Raising a lower bound a few operators at a time: two C–C σ bonds of malonaldehyde enol with its O1–C2–C3–C4 dihedral at 120°

Malonaldehyde enol (C₃H₄O₂, SMILES O=C/C=C\O, with its heavy atoms numbered from the left), turned about its C2–C3 bond so that the dihedral O1–C2–C3–C4 is 120° (from 180°). Bond lengths in Å: C2–C3 1.45; C3–C4 1.34. We keep 4 electrons in 4 localized RHF/6-31G orbitals, and freeze the other 34. Filled in the mean field: 1 = σ(C3–C4), 2 = σ(C2–C3). Empty: 3 = σ*(C2–C3), 4 = σ*(C3–C4).

Let a_p and b_p remove an up and a down electron from orbital p, and E_pq = a_p†a_q + b_p†b_q. Then H = Σ h_pq E_pq + ½ Σ (pq|rs) (E_pq E_rs − δ_qr E_ps) is defined by these rounded integrals, with h_pq = h_qp and (pq|rs) = (qp|rs) = (rs|pq). Any others are set to zero. That can drop small repulsion integrals, apart from their mean field, which we add to h. With that and the rounding, this H is only a model of the active space. Energies are in millihartree.
h11 = −2489, h22 = −2375, h33 = −1289, h44 = −1203, h12 = −143, h13 = 41, h14 = −155, h23 = 171, h24 = −36, h34 = 58
(11|11) = 754, (11|22) = 408, (11|33) = 424, (11|44) = 681, (22|22) = 724, (22|33) = 656, (22|44) = 425, (33|33) = 646, (33|44) = 441, (44|44) = 669
(12|12) = 14, (13|13) = 19, (14|14) = 146, (23|23) = 152, (24|24) = 19, (34|34) = 24
(11|12) = 6, (11|13) = 11, (11|14) = −7, (11|23) = −96, (11|24) = 28, (11|34) = −5, (22|12) = 13, (22|13) = −31, (22|14) = 87, (22|23) = 8, (22|24) = −10, (22|34) = −5, (33|12) = 8, (33|13) = −23, (33|14) = 95, (33|23) = 2, (33|24) = −10, (33|34) = 2, (44|12) = 3, (44|13) = 11, (44|14) = 2, (44|23) = −104, (44|24) = 19, (44|34) = 3
(12|13) = −13, (12|14) = 11, (12|23) = −10, (12|24) = 12, (12|34) = −14, (13|14) = −6, (13|23) = −5, (13|24) = −11, (13|34) = 18, (14|23) = −37, (14|24) = −8, (14|34) = 11, (23|24) = −4, (23|34) = −10, (24|34) = −18

E₀ is the lowest energy of this finite-basis H for 4 electrons with total spin 0. ⟨H⟩ is linear in the moments γ_pq = ⟨E_pq⟩ and Γ(pq|rs) = ⟨E_pq E_rs⟩ − δ_qr γ_ps, the spin-free one- and two-electron reduced density matrices (RDMs). As H is real, we can take the state to be real, with γ_pq = γ_qp and Γ(pq|rs) = Γ(rs|pq) = Γ(qp|sr). Minimizing ⟨H⟩ over all values of the moments that meet a chosen set of necessary conditions is a semidefinite program, and gives a lower bound (the variational 2-RDM method, or bootstrap).

Our operators are the excitations E_pq, the triplet excitations M_pq = √6 b_p†a_q, the singlet pairs S_pq = b_q a_p + b_p a_q, the triplet pairs T_pq = √6 a_q a_p, the hole pairs S† and T†, and c_p = √2 a_p and c†. The square roots only clear fractions. Averaging a state over all directions of its spin leaves γ and Γ unchanged, so we always do so, for trial states too. Then γ and Γ determine the averages of our operators' products. Normal ordering gives
⟨E_pq†E_rs⟩ = δ_pr γ_qs + Γ(qp|rs)
⟨M_pq†M_rs⟩ = 3δ_pr γ_qs − Γ(qp|rs) − 2Γ(qs|rp)
⟨S_pq†S_rs⟩ = Γ(pr|qs) + Γ(ps|qr)
⟨T_pq†T_rs⟩ = Γ(pr|qs) − Γ(ps|qr)
For holes, add 2δ_pq w_rs + 2δ_rs w_pq − δ_ps w_rq − δ_rq w_ps to each Γ(pq|rs), where w = δ − γ.

The N-representability conditions that we impose are:
- Sum rules, two for the number of electrons and one for the total spin: R = Σ γ_pp − 4, R_pq = Σ_r Γ(pq|rr) − 3γ_pq and V_pq = Σ_r Γ(pr|rq) are zero.
- Box bounds: 0 ≤ γ_pp ≤ 2, 0 ≤ Γ(pp|qq) ≤ 4, and any other γ is within ±1 and Γ within ±2.
- ⟨A†A⟩ ≥ 0 for each single operator A above.
- The square O†O has ⟨O†O⟩ ≥ 0 for every real combination O of the operators in a chosen basis, so that their moment matrix ⟨A†B⟩ is positive semidefinite. It has a block for each type of operator, and the constant 1 counts as type E. Complete blocks give the P (S, T), Q (S†, T†) and G (E, M) conditions.

This H is small enough to diagonalize, so we do that first. To make a trial state, we take the main kets of the exact lowest state, and optimize and round their amplitudes. This trial state, which we don't normalize, gives an upper bound. In its kets, pq creates the singlet pair a_p†b_q† + a_q†b_p†, and pp creates a_p†b_p†.
ψ = 500|11 22⟩ − 35|11 33⟩ − 29|22 44⟩ + 4|14 23⟩ − 3|11 44⟩ − 3|12 33⟩ − 3|12 34⟩ − 3|12 44⟩ − 3|22 33⟩ + 2|33 44⟩
Its energy is U ≈ −6666.943, and its correlation energy, counted from its first ket, is 21. The orbitals hold 1.99, 1.99, 0.01 and 0.01 electrons. By the gap we mean U minus the lower bound, and by a gain or loss a rise or fall of the lower bound. We also solve with complete blocks beforehand, and use that bound and E₀ to judge our progress and decide when to stop.

We start from 17 operators, and add 4 by a quick search that, after each solve, takes the candidate with the highest estimated gain per operator. That gives this basis:
Complete blocks: E
Block M: M23, M32
Block S†: S11†, S44†
The bound is then −6673.70.

At each step we look for single operators or small groups that would rule out the current minimizer, and shortlist them, mainly by cheap estimates that use ψ. We try each candidate by solving again, and keep the one that raises the bound most per operator. Those that we show or work through are picked afterwards: the winner, and a sample that favours large gains and violations. Choices are made before rounding, and ties or very near ties are broken arbitrarily. Gains, losses and computed bounds follow from the rounded gaps, so a very small gain or loss shows as zero. Moments, matrix entries, weights and other diagnostics are each rounded from unrounded values, so they can disagree in the last digits, or show as zero when small. Numbers are computed in floating point unless they are called proved. Proved bounds are rounded outwards, and the windows between them come from the printed numbers, as do percentages. By the minimizer we mean the optimal moments, taken near their analytic centre if they aren't unique.

The dual solution is a certificate: it writes ⟨H⟩ as the bound plus nonnegative terms, such as weighted squares. A term's slack is its value in ψ, so the slacks add up to the gap and show where the bound, or ψ, falls short. In a tight certificate, an operator's square can therefore have a large weight only if the operator nearly annihilates ψ. A certificate's split into squares isn't unique, so squares that we quote in different places can come from different splits. If a square averages to −v at the minimizer, forcing it up to zero should raise the bound by about kv²/2, where k is its stiffness. A new operator often gains more than that, since it allows other squares too. One extra solve gives the stiffness of every square: 1/k = gᵀ(∇²Φ)⁻¹g, where g is the gradient of that average with respect to the independent moments, and Φ = −μ Σ log det is the interior-point solver's barrier, summed over the blocks and scalar inequalities, at the central path's point with μ = gap/200.

Step 1. The gap is 6.76. We try 27 candidates, and show 7.
Terms with most slack, taking at most one from each block: the square of E13 − 0.94 E24 − 0.67 E12 + 0.49 E34 + … with weight 87 has 2.6.
(a) The minimizer has Γ(24|24) = −0.13 (−0.01 in ψ; coefficient 19 in ⟨H⟩, counting every term with this moment) and Γ(13|13) = −0.10 (−0.01 in ψ; coefficient 19 in ⟨H⟩). For A = S22†, B = S11†, C = S33† and D = S44†,
⟨A†A⟩ = 4 − 4γ22 + 2Γ(22|22) = 0.021
⟨A†B⟩ = 2Γ(12|12) = −0.001, ⟨B†B⟩ = 4 − 4γ11 + 2Γ(11|11) = 0.021
⟨A†C⟩ = 2Γ(23|23) = −0.29, ⟨B†C⟩ = 2Γ(13|13) = −0.20, ⟨C†C⟩ = 4 − 4γ33 + 2Γ(33|33) = 3.97
⟨A†D⟩ = 2Γ(24|24) = −0.26, ⟨B†D⟩ = 2Γ(14|14) = −0.29, ⟨C†D⟩ = 2Γ(34|34) = 0.00, ⟨D†D⟩ = 4 − 4γ44 + 2Γ(44|44) = 3.97
So O = A + 0.9B + 0.1C + 0.1D has ⟨O†O⟩ = −0.083, against 0.0094 in ψ.
Adding S22† and S33† would give the enlarged matrix the lowest eigenvalue −0.048, whose eigenvector's square has stiffness 1700, which suggests a gain of 2.0. They gain 2.29, and separately they gain 1.42 and 0.97.
(b) The minimizer has Γ(12|34) = −0.001 (0.005 in ψ; coefficient −28 in ⟨H⟩) and Γ(13|24) = 0.06 (0.00 in ψ; coefficient −22 in ⟨H⟩). For A = M23, B = M14 and C = M32,
⟨A†A⟩ = 3γ33 − 2Γ(22|33) − Γ(23|32) = 0.033
⟨A†B⟩ = −2Γ(12|34) − Γ(14|32) = 0.012, ⟨B†B⟩ = 3γ44 − 2Γ(11|44) − Γ(14|41) = 0.020
⟨A†C⟩ = −3Γ(23|23) = 0.44, ⟨B†C⟩ = −2Γ(13|24) − Γ(14|23) = −0.19, ⟨C†C⟩ = 3γ22 − 2Γ(22|33) − Γ(23|32) = 5.96
So O = A − 0.8B − 0.1C has ⟨O†O⟩ = −0.032, against 0.021 in ψ.
Adding M14 would give eigenvalue −0.020 and stiffness 4400, so we expect 0.88. It gains 1.54.
Gains from other candidates: M14 and M41 → 2.65; S11, S22 and S44 → 1.61; S11 and S44 → 0.64; S12† → 0.03; S22† → 1.42.
We keep M14, which moves an electron from σ*(C3–C4) to σ(C3–C4) and flips its spin. Since M14 takes an electron from the nearly empty σ*(C3–C4), it nearly annihilates ψ, and its square averages to only 0.021 there. The new certificate has M14 in the square of M23 − 0.31 M14 − 0.08 M32, with weight 163, and its cross terms with M14 supply −16 of the coefficient −22 of Γ(13|24) in ⟨H⟩.

Step 2. The gap is 5.22. We try 24 candidates, and show 7.
The off-diagonal moments that lower the minimizer's energy most, relative to ψ, are Γ(14|14) = −0.140 (−0.116 in ψ; coefficient 146 in ⟨H⟩), Γ(24|24) = −0.12 (−0.01 in ψ; coefficient 19 in ⟨H⟩), Γ(13|13) = −0.11 (−0.01 in ψ; coefficient 19 in ⟨H⟩) and Γ(23|23) = −0.149 (−0.139 in ψ; coefficient 152 in ⟨H⟩).
The minimizer has Γ(24|24) = −0.12 (−0.01 in ψ; coefficient 19 in ⟨H⟩) and Γ(13|13) = −0.11 (−0.01 in ψ; coefficient 19 in ⟨H⟩). For A = S11†, B = S22†, C = S33† and D = S44†,
⟨A†A⟩ = 4 − 4γ11 + 2Γ(11|11) = 0.020
⟨A†B⟩ = 2Γ(12|12) = −0.004, ⟨B†B⟩ = 4 − 4γ22 + 2Γ(22|22) = 0.023
⟨A†C⟩ = 2Γ(13|13) = −0.22, ⟨B†C⟩ = 2Γ(23|23) = −0.30, ⟨C†C⟩ = 4 − 4γ33 + 2Γ(33|33) = 3.97
⟨A†D⟩ = 2Γ(14|14) = −0.28, ⟨B†D⟩ = 2Γ(24|24) = −0.25, ⟨C†D⟩ = 2Γ(34|34) = −0.01, ⟨D†D⟩ = 4 − 4γ44 + 2Γ(44|44) = 3.97
So O = A + B + 0.1C + 0.1D has ⟨O†O⟩ = −0.10, against 0.008 in ψ.
Adding S22† and S33† would give eigenvalue −0.051 and stiffness 1600, so we expect 2.1. They gain 1.89, and separately they gain 0.92 and 1.16.
Other candidates:
add | lowest eigenvector of the enlarged matrix | eigenvalue −v | eigenvector's square in ψ | k | kv²/2 | gain
M24 | 0.8 M23 − 0.5 M24 − 0.2 M14 − 0.07 M32 | −0.0049 | 0.0016 | 1400 | 0.02 | 0.03
M41 | 0.9 M14 − 0.5 M23 − 0.07 M41 + 0.05 M32 | −0.017 | 0.0016 | 6700 | 1.0 | 1.11
S11, S22, S44 | S44 + 0.07 S11 + 0.06 S22 | −0.027 | 0.013 | 3300 | 1.2 | 1.61
S22, S33, S44 | 0.8 S44 + 0.6 S33 + 0.09 S22 | −0.027 | 0.019 | 1100 | 0.40 | 0.40
S22† | 0.8 S11† + 0.6 S22† + 0.09 S44† | −0.018 | 0.018 | 4000 | 0.65 | 0.92
S33† | S11† + 0.07 S44† + 0.05 S33† | −0.012 | 0.010 | 9500 | 0.68 | 1.16
We keep S33†, which puts a singlet pair into σ*(C2–C3). The new certificate has S33† in the square of S11† + 0.07 S44† + 0.012 S33†, with weight 351, and its cross terms with S33† supply 17 of the coefficient 19 of Γ(13|13) in ⟨H⟩.

Step 3. The gap is 4.06. We try 24 candidates, and show 9.
Slack in each block or other part of the certificate, leaving out any that rounds to zero: single operators 0.59, E 2.79, M 0.50, S† 0.18.
Terms with most slack: the square of E24 + 0.47 E12 − 0.33 E43 − 0.33 E34 + … with weight 145 has 1.1; the square of M23 − 0.25 M14 − 0.08 M32 with weight 173 has 0.5; the square of M11 with weight 171 has 0.37.
(a) The minimizer has Γ(14|14) = −0.133 (−0.116 in ψ; coefficient 146 in ⟨H⟩) and Γ(11|44) = 0.0033 (0.0009 in ψ). For A = M14 and B = M41,
⟨A†A⟩ = 3γ44 − 2Γ(11|44) − Γ(14|41) = 0.016
⟨A†B⟩ = −3Γ(14|14) = 0.40, ⟨B†B⟩ = 3γ11 − 2Γ(11|44) − Γ(14|41) = 5.96
So O = A − 0.07B has ⟨O†O⟩ = −0.011, against 0.0013 in ψ.
Adding M41 would give eigenvalue −0.020 and stiffness 5500, so we expect 1.1. It gains 1.15.
(b) The minimizer has γ33 = 0.0124 (0.0105 in ψ) and γ12 = 0.0035 (0.0017 in ψ; coefficient −286 in ⟨H⟩). For A = T23† and B = T13†,
⟨A†A⟩ = 6 − 3γ22 − 3γ33 + Γ(22|33) − Γ(23|32) = 0
⟨A†B⟩ = −3γ12 + Γ(12|33) − Γ(13|32) = −0.0059, ⟨B†B⟩ = 6 − 3γ11 − 3γ33 + Γ(11|33) − Γ(13|31) = 0.014
So O = A + 0.4B has ⟨O†O⟩ = −0.0025, against 0.0022 in ψ.
Adding T13† and T23† would give eigenvalue −0.0021 and stiffness 27000, so we expect 0.06. They gain 0.10.
(c) The minimizer has Γ(24|24) = −0.09 (−0.01 in ψ; coefficient 19 in ⟨H⟩) and Γ(12|12) = −0.003 (0.002 in ψ; coefficient 14 in ⟨H⟩). For A = S22†, B = S11†, C = S33† and D = S44†,
⟨A†A⟩ = 4 − 4γ22 + 2Γ(22|22) = 0.020
⟨A†B⟩ = 2Γ(12|12) = −0.006, ⟨B†B⟩ = 4 − 4γ11 + 2Γ(11|11) = 0.018
⟨A†C⟩ = 2Γ(23|23) = −0.29, ⟨B†C⟩ = 2Γ(13|13) = −0.05, ⟨C†C⟩ = 4 − 4γ33 + 2Γ(33|33) = 3.98
⟨A†D⟩ = 2Γ(24|24) = −0.18, ⟨B†D⟩ = 2Γ(14|14) = −0.27, ⟨C†D⟩ = 2Γ(34|34) = −0.01, ⟨D†D⟩ = 4 − 4γ44 + 2Γ(44|44) = 3.97
So O = A + 0.8B + 0.1C + 0.1D has ⟨O†O⟩ = −0.044, against 0.012 in ψ.
Adding S22† would give eigenvalue −0.026 and stiffness 2100, so we expect 0.71. It gains 0.73.
Gains from other candidates: M24 → 0.07; M33 → 0.06; S11, S22 and S44 → 1.04; S11 and S44 → 0.57; S14† → 0.08; S34† → 0.18.
We keep M41, which moves an electron from σ(C3–C4) to σ*(C3–C4) and flips its spin. To see why M14 and M41 go together, note that M14|22 44⟩ = −M41|11 22⟩. These kets have amplitudes −29 and 500 in ψ, so they cancel in M14 − 0.058 M41. Its square averages to 0.00043 in ψ, against 0.021 for M14 alone. The new certificate has M41 in the square of M14 − 0.45 M23 − 0.06 M41 + 0.04 M32, with weight 100, and its cross terms with M41 supply 38 of the coefficient 146 of Γ(14|14) in ⟨H⟩.

Step 4. The gap is 2.909. We try 26 candidates, and show 10.
Terms with most slack: the square of E24 − 0.48 E14 − 0.35 E23 + 0.35 + … with weight 164 has 0.9; the square of M11 with weight 131 has 0.29; the square of S11† + 0.06 S44† + … with weight 203 has 0.22.
(a) The minimizer has Γ(24|24) = −0.10 (−0.01 in ψ; coefficient 19 in ⟨H⟩) and Γ(12|12) = −0.004 (0.002 in ψ; coefficient 14 in ⟨H⟩). For A = S22†, B = S11†, C = S33† and D = S44†,
⟨A†A⟩ = 4 − 4γ22 + 2Γ(22|22) = 0.022
⟨A†B⟩ = 2Γ(12|12) = −0.007, ⟨B†B⟩ = 4 − 4γ11 + 2Γ(11|11) = 0.017
⟨A†C⟩ = 2Γ(23|23) = −0.30, ⟨B†C⟩ = 2Γ(13|13) = −0.09, ⟨C†C⟩ = 4 − 4γ33 + 2Γ(33|33) = 3.98
⟨A†D⟩ = 2Γ(24|24) = −0.19, ⟨B†D⟩ = 2Γ(14|14) = −0.25, ⟨C†D⟩ = 2Γ(34|34) = −0.01, ⟨D†D⟩ = 4 − 4γ44 + 2Γ(44|44) = 3.98
So O = A + 0.8B + 0.1C + 0.1D has ⟨O†O⟩ = −0.051, against 0.012 in ψ.
Adding S22† would give eigenvalue −0.031 and stiffness 2500, so we expect 1.2. It gains 0.854.
(b) The minimizer has Γ(14|14) = −0.124 (−0.116 in ψ; coefficient 146 in ⟨H⟩) and Γ(13|14) = 0.029 (0.000 in ψ; coefficient −12 in ⟨H⟩). For A = M14, B = M41 and C = M31,
⟨A†A⟩ = 3γ44 − 2Γ(11|44) − Γ(14|41) = 0.0231
⟨A†B⟩ = −3Γ(14|14) = 0.371, ⟨B†B⟩ = 3γ11 − 2Γ(11|44) − Γ(14|41) = 5.97
⟨A†C⟩ = −3Γ(13|14) = −0.087, ⟨B†C⟩ = −2Γ(11|34) − Γ(13|41) = 0.01, ⟨C†C⟩ = 3γ11 − 2Γ(11|33) − Γ(13|31) = 5.96
So O = A − 0.06B + 0.01C has ⟨O†O⟩ = −0.0011, against 0.0010 in ψ.
Adding M31 would give eigenvalue −0.0021 and stiffness 31000, so we expect 0.068. It gains 0.112.
Gains from other candidates: M12 → 0.013; M22 → 0.021; M24 → 0.080; M33 → 0.043; S11, S22 and S44 → 0.551; S13† → 0.066; T14, T23 and T34 → 0.118; T12†, T14† and T23† → 0.118.
We keep S22†, which puts a singlet pair into σ(C2–C3). Note that S22†|11 33⟩ = S33†|11 22⟩. These kets have amplitudes −35 and 500 in ψ, so they cancel in S22† + 0.07 S33†. Its square averages to 0.00014 in ψ, against 0.020 for S22† alone. The new certificate has S22† in the square of S22† + 0.13 S11† + 0.08 S33† + 0.03 S44†, with weight 136, and its cross terms with S22† supply 41 of the coefficient 152 of Γ(23|23) in ⟨H⟩.

Step 5. The gap is 2.055. We try 23 candidates, and show 7.
Slack by part: single operators 0.46, E 1.31, M 0.07, S† 0.22.
Terms with most slack: the square of E12 − 0.6 E34 + 0.53 E22 − 1.06 + … with weight 72 has 0.6; the square of S22† + 0.82 S11† + 0.09 S33† + 0.07 S44† with weight 84 has 0.17.
Off the diagonal, the energy is lowered most by Γ(14|14) = −0.123 (−0.116 in ψ; coefficient 146 in ⟨H⟩), Γ(23|23) = −0.144 (−0.139 in ψ; coefficient 152 in ⟨H⟩) and Γ(13|13) = −0.041 (−0.012 in ψ; coefficient 19 in ⟨H⟩).
add | eigenvector | −v | in ψ | k | kv²/2 | gain
M24 | 0.7 M14 + 0.6 M23 − 0.5 M24 − 0.04 M41 + … | −0.0085 | 0.00071 | 330 | 0.012 | 0.015
M33 | 0.7 M33 − 0.6 M14 + 0.5 M23 − 0.04 M32 + … | −0.0019 | 0.00094 | 7700 | 0.014 | 0.025
M42 | 0.8 M14 + 0.6 M23 − 0.05 M41 + 0.016 M42 + … | −0.0015 | 0.00083 | 63000 | 0.071 | 0.088
S12† | 0.7 S11† − 0.6 S12† − 0.3 S22† + 0.05 S44† | −0.0078 | 0.0010 | 340 | 0.010 | 0.035
S34† | 0.7 S11† + 0.7 S22† + 0.07 S33† − 0.03 S34† + … | −0.0013 | 0.0025 | 56000 | 0.047 | 0.103
T14, T23 | 0.7 T14 − 0.7 T23 | −0.0058 | 0.00021 | 31000 | 0.52 | 0.270
T14†, T23†, T24† | 0.7 T14† − 0.7 T23† + 0.1 T24† | −0.0063 | 0.00037 | 40000 | 0.79 | 0.337
We keep T14 and T23. Since T14 takes an electron from the nearly empty σ*(C3–C4), it nearly annihilates ψ, and its square averages to only 0.0006 there. The new certificate has T14 in the square of T14 − 0.51 T23, with weight 85.

Step 6. The gap is 1.785. We try 28 candidates, and show 7.
(a) The minimizer has Γ(23|23) = −0.147 (−0.139 in ψ; coefficient 152 in ⟨H⟩) and Γ(24|24) = −0.037 (−0.012 in ψ; coefficient 19 in ⟨H⟩). For A = S22†, B = S33†, C = S34† and D = S44†,
⟨A†A⟩ = 4 − 4γ22 + 2Γ(22|22) = 0.02316
⟨A†B⟩ = 2Γ(23|23) = −0.2943, ⟨B†B⟩ = 4 − 4γ33 + 2Γ(33|33) = 3.98
⟨A†C⟩ = 2Γ(23|24) = 0.040, ⟨B†C⟩ = −2γ34 + 2Γ(33|34) = 0.01, ⟨C†C⟩ = 2 − γ33 − γ44 + Γ(33|44) + Γ(34|43) = 1.99
⟨A†D⟩ = 2Γ(24|24) = −0.073, ⟨B†D⟩ = 2Γ(34|34) = −0.01, ⟨C†D⟩ = −2γ34 + 2Γ(34|44) = 0.00, ⟨D†D⟩ = 4 − 4γ44 + 2Γ(44|44) = 3.98
So O = A + 0.07B − 0.02C + 0.02D has ⟨O†O⟩ = −0.00073, against 0.0016 in ψ.
Adding S34† would give eigenvalue −0.0014 and stiffness 53000, so we expect 0.052. It gains 0.102.
(b) The minimizer has Γ(34|34) = −0.0051 (0.002 in ψ; coefficient 24 in ⟨H⟩), Γ(24|24) = −0.037 (−0.012 in ψ; coefficient 19 in ⟨H⟩), Γ(22|22) = 1.99, Γ(23|23) = −0.147, Γ(33|33) = 0.0113 and Γ(44|44) = 0.008. For O = S33 + 0.7 S44 + 0.1 S22,
⟨O†O⟩ = 2Γ(33|33) + 0.98Γ(44|44) + 0.02Γ(22|22) + 2.8Γ(34|34) + 0.4Γ(23|23) + 0.28Γ(24|24) = 0.0226 + 0.0078 + 0.0398 − 0.0143 − 0.0588 − 0.0104 = −0.0133, against 0.012 in ψ.
Adding S22, S33 and S44 would give eigenvalue −0.0094 and stiffness 4600, so we expect 0.20. They gain 0.189.
Gains from other candidates: M24 → 0.032; M42 → 0.095; S12† → 0.069; S13† → 0.001; T13 → 0.067.
We keep S34†, which puts a singlet pair into σ*(C2–C3) and σ*(C3–C4). The new certificate has S34† in the square of S22† + 0.75 S11† + 0.09 S33† − 0.017 S34† + …, with weight 93, and its cross terms with S34† supply −6.3 of the coefficient −8 of Γ(23|24) in ⟨H⟩.

Step 7. The gap is 1.683. We try 28 candidates, and show 12.
(a) The minimizer has Γ(14|14) = −0.120 (−0.116 in ψ; coefficient 146 in ⟨H⟩) and Γ(14|24) = 0.024 (0.012 in ψ; coefficient −16 in ⟨H⟩). For A = M14, B = M41 and C = M42,
⟨A†A⟩ = 3γ44 − 2Γ(11|44) − Γ(14|41) = 0.02175
⟨A†B⟩ = −3Γ(14|14) = 0.3591, ⟨B†B⟩ = 3γ11 − 2Γ(11|44) − Γ(14|41) = 5.97
⟨A†C⟩ = −3Γ(14|24) = −0.072, ⟨B†C⟩ = 3γ12 − 2Γ(12|44) − Γ(14|42) = 0.02, ⟨C†C⟩ = 3γ22 − 2Γ(22|44) − Γ(24|42) = 5.96
So O = A − 0.06B + 0.01C has ⟨O†O⟩ = −0.00072, against 0.00033 in ψ.
Adding M42 would give eigenvalue −0.0010 and stiffness 100000, so we expect 0.050. It gains 0.069.
(b) The minimizer has Γ(34|34) = −0.0050 (0.002 in ψ; coefficient 24 in ⟨H⟩), Γ(13|13) = −0.034 (−0.012 in ψ; coefficient 19 in ⟨H⟩), Γ(24|24) = −0.034 (−0.012 in ψ; coefficient 19 in ⟨H⟩), Γ(11|11) = 1.99, Γ(12|12) = 0.00, Γ(14|14) = −0.120, Γ(22|22) = 1.99, Γ(23|23) = −0.147, Γ(33|33) = 0.011 and Γ(44|44) = 0.008. For O = S33 + S44 + 0.1 S11 + 0.1 S22,
⟨O†O⟩ = 2Γ(33|33) + 2Γ(44|44) + 0.02Γ(11|11) + 0.02Γ(22|22) + 4Γ(34|34) + 0.4Γ(13|13) + 0.4Γ(23|23) + 0.4Γ(14|14) + 0.4Γ(24|24) + 0.04Γ(12|12) = 0.118 (diagonal) − 0.154 (cross terms) = −0.036, against 0.0086 in ψ.
Adding S11, S22, S33 and S44 would give eigenvalue −0.019 and stiffness 3200, so we expect 0.58. They gain 0.338.
Gains from other candidates: M11 and M33 → 0.026; M12 → 0.008; M22 → 0.012; M24 → 0.031; S12† → 0.047; S23† → 0.037; S24† → 0.010; T13 → 0.051; T13 and T24 → 0.103; T24 → 0.033.
We keep S11, S22, S33 and S44. Note that S44|22 44⟩ = S11|11 22⟩. These kets have amplitudes −29 and 500 in ψ, so they cancel in S44 + 0.058 S11. Its square averages to 0.00043 in ψ, against 0.014 for S44 alone. The new certificate has S11 in the square of S44 + 0.87 S33 + 0.08 S22 + 0.07 S11, with weight 13, and its cross terms with S11 supply 3.2 of the coefficient 19 of Γ(13|13) in ⟨H⟩.

Step 8. The gap is 1.345. We try 32 candidates, and show 12.
Slack by part: single operators 0.23, E 0.85, M 0.07, S 0.03, S† 0.10, T 0.07.
Terms with most slack: the square of E22 + 0.94 E33 + 0.71 E12 − 2 + … with weight 158 has 0.47; the square of S22† + 0.84 S11† + 0.08 S33† + 0.07 S44† + … with weight 58 has 0.10.
(a) The minimizer has Γ(12|44) = −0.0019 (0.0015 in ψ; coefficient 6 in ⟨H⟩) and Γ(14|24) = 0.023 (0.012 in ψ; coefficient −16 in ⟨H⟩). For A = M14, B = M24 and C = M41,
⟨A†A⟩ = 3γ44 − 2Γ(11|44) − Γ(14|41) = 0.022
⟨A†B⟩ = −2Γ(12|44) − Γ(14|42) = 0.0056, ⟨B†B⟩ = 3γ44 − 2Γ(22|44) − Γ(24|42) = 0.006
⟨A†C⟩ = −3Γ(14|14) = 0.36, ⟨B†C⟩ = −3Γ(14|24) = −0.07, ⟨C†C⟩ = 3γ11 − 2Γ(11|44) − Γ(14|41) = 5.97
So O = A − 0.8B − 0.07C has ⟨O†O⟩ = −0.012, against 0.0020 in ψ.
Adding M24 would give eigenvalue −0.011 and stiffness 320, so we expect 0.019. It gains 0.014.
(b) The minimizer has Γ(14|14) = −0.119 (−0.116 in ψ; coefficient 146 in ⟨H⟩) and Γ(14|24) = 0.023 (0.012 in ψ; coefficient −16 in ⟨H⟩). For A = M14, B = M41 and C = M42,
⟨A†A⟩ = 3γ44 − 2Γ(11|44) − Γ(14|41) = 0.02152
⟨A†B⟩ = −3Γ(14|14) = 0.3580, ⟨B†B⟩ = 3γ11 − 2Γ(11|44) − Γ(14|41) = 5.97
⟨A†C⟩ = −3Γ(14|24) = −0.070, ⟨B†C⟩ = 3γ12 − 2Γ(12|44) − Γ(14|42) = 0.01, ⟨C†C⟩ = 3γ22 − 2Γ(22|44) − Γ(24|42) = 5.95
So O = A − 0.06B + 0.01C has ⟨O†O⟩ = −0.00077, against 0.00033 in ψ.
Adding M42 would give eigenvalue −0.0010 and stiffness 100000, so we expect 0.050. It gains 0.075.
Gains from other candidates: M11 → 0.018; M13 → 0.011; M43 → 0.010; S12 → 0.058; S34 → 0.054; S12† → 0.030; S23† → 0.069; S24† → 0.004; T13 → 0.016; T14†, T23† and T24† → 0.016.
We keep M42, which moves an electron from σ(C2–C3) to σ*(C3–C4) and flips its spin.

Step 9. The gap is 1.270. We try 31 candidates.
Off the diagonal, the energy is lowered most by Γ(23|23) = −0.147 (−0.139 in ψ; coefficient 152 in ⟨H⟩), Γ(14|14) = −0.119 (−0.116 in ψ; coefficient 146 in ⟨H⟩) and Γ(24|24) = −0.031 (−0.012 in ψ; coefficient 19 in ⟨H⟩).
As a check, we then solve for each operator not yet in block M, with these gains: M11 → 0.015; M12 → 0.009; M13 → 0.011; M21 → 0.006; M22 → 0.034; M24 → 0.011; M31 → 0.044; M33 → 0.039; M34 → 0.003; M43 → 0.009; M44 → 0.018.
And for each not yet in block S: S12 → 0.024; S13 → 0.001; S14 → 0.000; S23 → 0.002; S24 → 0.001; S34 → 0.049.
And for each not yet in block S†: S12† → 0.013; S13† → 0.001; S14† → 0.014; S23† → 0.058; S24† → 0.003.
And for each not yet in block T: T12 → 0.002; T13 → 0.016; T24 → 0.002; T34 → 0.019.
The best of these is also the best of our candidates. We keep S23†, which puts a singlet pair into σ(C2–C3) and σ*(C2–C3).

Step 10. The gap is 1.212. We try 31 candidates, and show 11.
(a) The minimizer has Γ(24|34) = 0.0014 (0.0000 in ψ; coefficient −36 in ⟨H⟩). For A = S23, B = S44 and C = S11,
⟨A†A⟩ = Γ(22|33) + Γ(23|32) = 0.0010
⟨A†B⟩ = 2Γ(24|34) = 0.0027, ⟨B†B⟩ = 2Γ(44|44) = 0.0155
⟨A†C⟩ = 2Γ(12|13) = 0.000, ⟨B†C⟩ = 2Γ(14|14) = −0.238, ⟨C†C⟩ = 2Γ(11|11) = 3.98
So O = A − B − 0.06C has ⟨O†O⟩ = −0.0031, against 0.0015 in ψ.
Adding S23 would give eigenvalue −0.0021 and stiffness 4300, so we expect 0.009. It gains 0.015.
(b) The minimizer has Γ(13|42) = 0.0026 (0.0000 in ψ; coefficient −22 in ⟨H⟩) and Γ(12|43) = 0.0026 (0.0005 in ψ; coefficient −28 in ⟨H⟩). For A = S14† and B = S23†,
⟨A†A⟩ = 2 − γ11 − γ44 + Γ(11|44) + Γ(14|41) = 0.001
⟨A†B⟩ = Γ(12|43) + Γ(13|42) = 0.0053, ⟨B†B⟩ = 2 − γ22 − γ33 + Γ(22|33) + Γ(23|32) = 0.001
So O = A − B has ⟨O†O⟩ = −0.0086, against 0.0012 in ψ.
Adding S14† would give eigenvalue −0.0044 and stiffness 7300, so we expect 0.071. It gains 0.083.
(c) The minimizer has Γ(11|12) = 0.0040 (0.0009 in ψ; coefficient 12 in ⟨H⟩). For A = S12†, B = S11† and C = S44†,
⟨A†A⟩ = 2 − γ11 − γ22 + Γ(11|22) + Γ(12|21) = 0
⟨A†B⟩ = −2γ12 + 2Γ(11|12) = 0.0052, ⟨B†B⟩ = 4 − 4γ11 + 2Γ(11|11) = 0.015
⟨A†C⟩ = 2Γ(14|24) = 0.03, ⟨B†C⟩ = 2Γ(14|14) = −0.24, ⟨C†C⟩ = 4 − 4γ44 + 2Γ(44|44) = 3.98
So O = A − 0.9B − 0.06C has ⟨O†O⟩ = −0.012, against 0.0014 in ψ.
Adding S12† would give eigenvalue −0.0083 and stiffness 290, so we expect 0.010. It gains 0.020.
Gains from other candidates: M24 → 0.014; M31 → 0.041; M34 → 0.007; S12 → 0.024; S34 → 0.030; S13† → 0.004; T13 → 0.016; T34 → 0.016.
We keep S14†, which puts a singlet pair into σ(C3–C4) and σ*(C3–C4). The new certificate has S14† in the square of S23† − S14† + 0.03 S22† + 0.02 S11† + …, with weight 35, and its cross terms with S14† supply −2.7 of the coefficient −14 of Γ(11|14) in ⟨H⟩.

Step 11. The gap is 1.129. We try 29 candidates, and show 7.
add | eigenvector | −v | in ψ | k | kv²/2 | gain
M13 | 0.7 M13 − 0.6 M14 + 0.5 M23 + 0.04 M41 + … | −0.0074 | 0.00018 | 560 | 0.015 | 0.018
M21 | 0.7 M14 − 0.7 M23 − 0.08 M21 + 0.05 M32 + … | −0.00023 | 0.00032 | 200000 | 0.005 | 0.018
M31 | 0.8 M23 + 0.6 M14 − 0.05 M32 + 0.011 M31 + … | −0.00072 | 0.00044 | 130000 | 0.034 | 0.053
S34 | 0.7 S34 − 0.5 S33 − 0.5 S44 − 0.05 S22 + … | −0.0063 | 0.00052 | 2400 | 0.048 | 0.053
S13† | 0.7 S14† − 0.5 S11† + 0.4 S13† − 0.3 S23† + … | −0.0014 | 0.0017 | 5800 | 0.006 | 0.015
T13 | T23 − 0.2 T13 + 0.2 T14 | −0.0012 | 0.00084 | 9300 | 0.007 | 0.013
T12†, T14† | T14† + 0.2 T12† | −0.00016 | 0.00063 | 78000 | 0.001 | 0.004
We keep M31, which moves an electron from σ(C3–C4) to σ*(C2–C3) and flips its spin.

Step 12. The gap is 1.076. We try 28 candidates, and show 9.
add | eigenvector | −v | in ψ | k | kv²/2 | gain
M12 | 0.9 M14 − 0.4 M23 − 0.09 M12 − 0.05 M41 + … | −0.00019 | 0.00030 | 130000 | 0.002 | 0.011
M13 | 0.7 M13 + 0.5 M23 − 0.5 M14 − 0.04 M32 + … | −0.0081 | 0.00036 | 460 | 0.015 | 0.017
M33 | 0.7 M33 − 0.7 M14 + 0.1 M23 + 0.04 M41 + … | −0.0025 | 0.0010 | 7700 | 0.024 | 0.030
M34 | M14 − 0.1 M34 − 0.06 M41 + … | −0.00047 | 0.00059 | 39000 | 0.004 | 0.016
S34 | 0.7 S34 − 0.5 S33 − 0.5 S44 − 0.05 S22 + … | −0.0057 | 0.00044 | 2500 | 0.041 | 0.045
S13† | 0.6 S14† − 0.5 S11† + 0.4 S13† − 0.4 S23† + … | −0.0015 | 0.0016 | 5600 | 0.006 | 0.017
T13 | T23 + 0.2 T14 − 0.2 T13 | −0.0010 | 0.00076 | 11000 | 0.006 | 0.011
T24 | 0.7 T14 + 0.7 T23 − 0.1 T24 | −0.00025 | 0.00084 | 24000 | 0.001 | 0.003
T14†, T24† | T14† + 0.2 T24† | −0.0010 | 0.00062 | 11000 | 0.006 | 0.011
We keep S34, which takes a singlet pair from σ*(C2–C3) and σ*(C3–C4). The new certificate has S34 in the square of S33 + 0.95 S44 − 0.25 S34 + 0.09 S22 + …, with weight 23, and its cross terms with S34 supply −2.0 of the coefficient −8 of Γ(23|24) in ⟨H⟩.

Step 13. The gap is 1.031. We try 29 candidates, and show 8.
add | eigenvector | −v | in ψ | k | kv²/2 | gain
M11, M22, M33 | 0.7 M11 − 0.5 M33 + 0.4 M22 + 0.3 M14 + … | −0.0086 | 0.0013 | 2000 | 0.074 | 0.243
M11, M33 | 0.7 M33 − 0.7 M11 − 0.3 M14 + 0.1 M23 + … | −0.0073 | 0.0013 | 3700 | 0.10 | 0.040
M22, M33, M44 | 0.7 M44 − 0.5 M22 + 0.4 M33 − 0.2 M14 + … | −0.0086 | 0.0014 | 2000 | 0.074 | 0.243
M22, M44 | 0.7 M22 − 0.7 M44 − 0.2 M23 + 0.2 M14 + … | −0.0073 | 0.0013 | 3700 | 0.10 | 0.038
M33 | 0.7 M33 − 0.7 M14 + 0.2 M23 + 0.04 M41 + … | −0.0020 | 0.0010 | 8800 | 0.018 | 0.021
S13, S14, S23 | 0.6 S23 − 0.4 S13 − 0.4 S44 − 0.4 S14 + … | −0.0041 | 0.0020 | 5400 | 0.045 | 0.083
S13† | 0.7 S13† − 0.4 S23† − 0.4 S11† + 0.3 S14† + … | −0.0022 | 0.0041 | 2800 | 0.007 | 0.012
S24† | 0.7 S14† + 0.5 S24† − 0.3 S23† + 0.2 S22† + … | −0.0023 | 0.0028 | 2600 | 0.007 | 0.015
We keep M11, M22 and M33. The new certificate has M11 in the square of M22 + 0.89 M14 − 0.7 M23 + 0.41 M11 + …, with weight 8.4.

With 19 operators added, the bound is −6667.731 and the gap is 0.788. We stop here, because little is left to gain in this way.

To judge what completing one block would gain, we can add up kv²/2 over the negative eigenvectors that it would have at the last minimizer:
block | lowest eigenvalue | Σ kv²/2 | gain
M | −0.015 | 0.047 | 0.128
S | −0.0037 | 0.082 | 0.131
S† | −0.010 | 0.031 | 0.069
T | −0.0010 | 0.008 | 0.020
T† | −0.0010 | 0.008 | 0.020
Completing every block, which gives all of P, Q and G, would leave a gap of 0.564. Adding the T1 and T2 conditions as well, ⟨O†O + OO†⟩ ≥ 0 for every cubic O, would leave 0.084.

A cheaper search takes the candidate with the highest score per operator at each step, without trying the others. Let −v be the lowest eigenvalue that the candidate's block would have at the minimizer, and s the average in ψ of that eigenvector's square. To offset the factors √6, we divide the violations in blocks M, T and T† by 3 before comparing them. From the same start, each score picks up to 13 operators, and stops sooner if it finds no candidate that fits. These are its picks, and the gap after each:
By the violation v: S22† and S33† → 4.47; M14 and M41 → 2.055; S12† → 2.020; S14† and S23† → 1.703; S11, S22, S33 and S44 → 1.303; S34 → 1.249; S23 → 1.234.
By the relative violation v/(v + s): S12† → 6.73; S34† → 6.51; M14 → 5.14; M41 → 4.09; M13 → 4.01; M33 → 3.99; S33† → 2.597; S22† → 1.883; M44 → 1.851; M24 → 1.740; S23† → 1.698; S14† → 1.587; M42 → 1.549.
By their product v²/(v + s): S22† and S33† → 4.47; M14 and M41 → 2.055; S12† → 2.020; S14† and S23† → 1.703; S11, S22, S33 and S44 → 1.303; S34 → 1.249; S23 → 1.234.
By the estimate kv²/2, capped at gap × v/(v + s): S22† and S33† → 4.47; M14 and M41 → 2.055; S14 and S23 → 1.809; S11, S22, S33 and S44 → 1.388; S13† → 1.298; S12 → 1.238; M13 → 1.204.
The search above left 1.212 after 13 operators.

For a proof in whole numbers, we take the conditions that we chose, and leave out operators or split blocks wherever that loses little. We then search for whole numbers near their sum-of-squares certificate for 400⟨H⟩, by lattice reduction and simulated annealing, having found nothing good enough for 40⟨H⟩ or 100⟨H⟩. Each Gram matrix Z below is given by its lower triangle. It is positive semidefinite, since in Gaussian elimination every pivot is positive, and so Σ Z_AB ⟨A†B⟩ ≥ 0.

1: 779362
E14: 8912 241649
E23: −52459 −26904 205757
E22: −389768 −4611 26401 194928
E33: −387005 −2734 27052 193541 192726
E24: 23802 −4369 −12215 −11852 −15238 31874
E13: 33001 −12988 −3181 −16494 −13525 −7423 31238
E12: −101243 7679 −3697 50642 49904 4856 −678 17580
E34: −84880 4146 −3938 42463 42440 3835 7200 16326 17360
E21: 95635 3922 −3771 −47842 −47882 −230 −5167 −15650 −16004 15949
E43: 84813 4147 −144 −42439 −41508 −7245 −300 −15238 −14532 13938 14124
E32: −4157 −6823 15550 2094 2091 −818 −155 −451 −444 −303 −62 1273
E41: 1456 14859 −5745 −741 −632 −189 −762 478 253 351 314 −717 998
E42: 45 −1787 −242 −21 −71 384 22 33 45 −56 −136 18 −103 18
E31: 893 −778 −1284 −447 −426 42 416 −33 75 −23 0 −80 −21 8 16
Pivots: 779362, 241547, 199361, 0.28, 461, 6325, 2976, 236, 152, 43, 59, 0.17, 0.17, 0.11, 0.13

M14: 57959
M33: −16923 50081
M22: −15626 49390 49836
M23: −12731 −8571 −9673 29644
M11: 1298 2752 3628 −3456 1489
M41: −3437 926 843 929 −98 205
M32: 1303 519 605 −2250 256 −90 173
M42: 408 −99 −91 −60 10 −24 7 3
M31: 108 −137 −141 187 −20 −5 −13 1 2
Pivots: 57959, 45140, 1106, 22766, 447, 0.06, 0.04, 0.05, 0.09

S33: 21906
S44: 9590 12461
S34: −4363 −3697 1592
S22: 1692 842 −360 132
S11: 831 840 −268 70 59
Pivots: 21906, 8263, 337, 0.07, 0.02

S22†: 31040
S11†: 9155 17588
S33†: 2358 861 181
S44†: 866 1175 76 81
Pivots: 31040, 14888, 0.03, 0.03

S23†: 17133
S14†: −16423 16456
Pivots: 17133, 714

T14: 21913
T23: −19439 19679
Pivots: 21913, 2435

Sum rules: −406162 R + 174870 R11 + 2304 R12 + 8800 R13 + 50738 R14 − 4404 R22 − 83200 R23 + 22420 R24 + 203 R33 − 4020 R34 + 174359 R44 − 54897 V11 + 2496 V12 − 120 V13 − 49138 V14 + 41440 V22 − 21798 V23 − 7220 V24 + 42253 V33 + 21208 V34 − 65729 V44
Subtract the averages of all these from 400⟨H⟩. For example, these coefficients of 400⟨H⟩ split as follows:
γ12: −114400 = −107266 (E) − 222 (M) − 6912 (sum rules)
Γ(12|21): 5600 = 33529 (E) − 14512 (M) − 13457 (sum rules) + 40 (remainder)
Γ(13|13): 7600 = 832 (E) + 3324 (S) + 3444 (S†)
Γ(13|31): 7600 = 31254 (E) − 11010 (M) − 12644 (sum rules)
Γ(14|14): 58400 = 29718 (E) + 20622 (M) + 3360 (S) + 4700 (S†)
Γ(14|23): −29600 = −25136 (E) − 4464 (M)
Γ(14|32): −29600 = −55242 (E) + 25642 (M)
Γ(23|23): 60800 = 31100 (E) + 13500 (M) + 6768 (S) + 9432 (S†)
Γ(24|24): 7600 = 768 (E) + 3368 (S) + 3464 (S†)
The remainder is −2666748 − 71γ11 − 56γ22 + 18γ33 + 59γ44 − 10Γ(11|22) + 35Γ(11|33) + 1130Γ(11|44) + 40Γ(12|21) + 1121Γ(22|33) + 51Γ(22|44) + 87Γ(33|33) + 246Γ(33|44) + 86Γ(44|44), which by the box bounds is at least −2667122.
So E₀ ≥ −2667122/400. The computed bound was −6667.731, so this shorter proof gives up 0.074.

With the trial state, we have proved −6667.805 ≤ E₀ ≤ −6666.942, a window of 0.863, or 4.1% of ψ's correlation energy. Our earlier diagonalization gave E₀ ≈ −6667.026, so the lower bound is off by 0.779 and the upper by 0.084.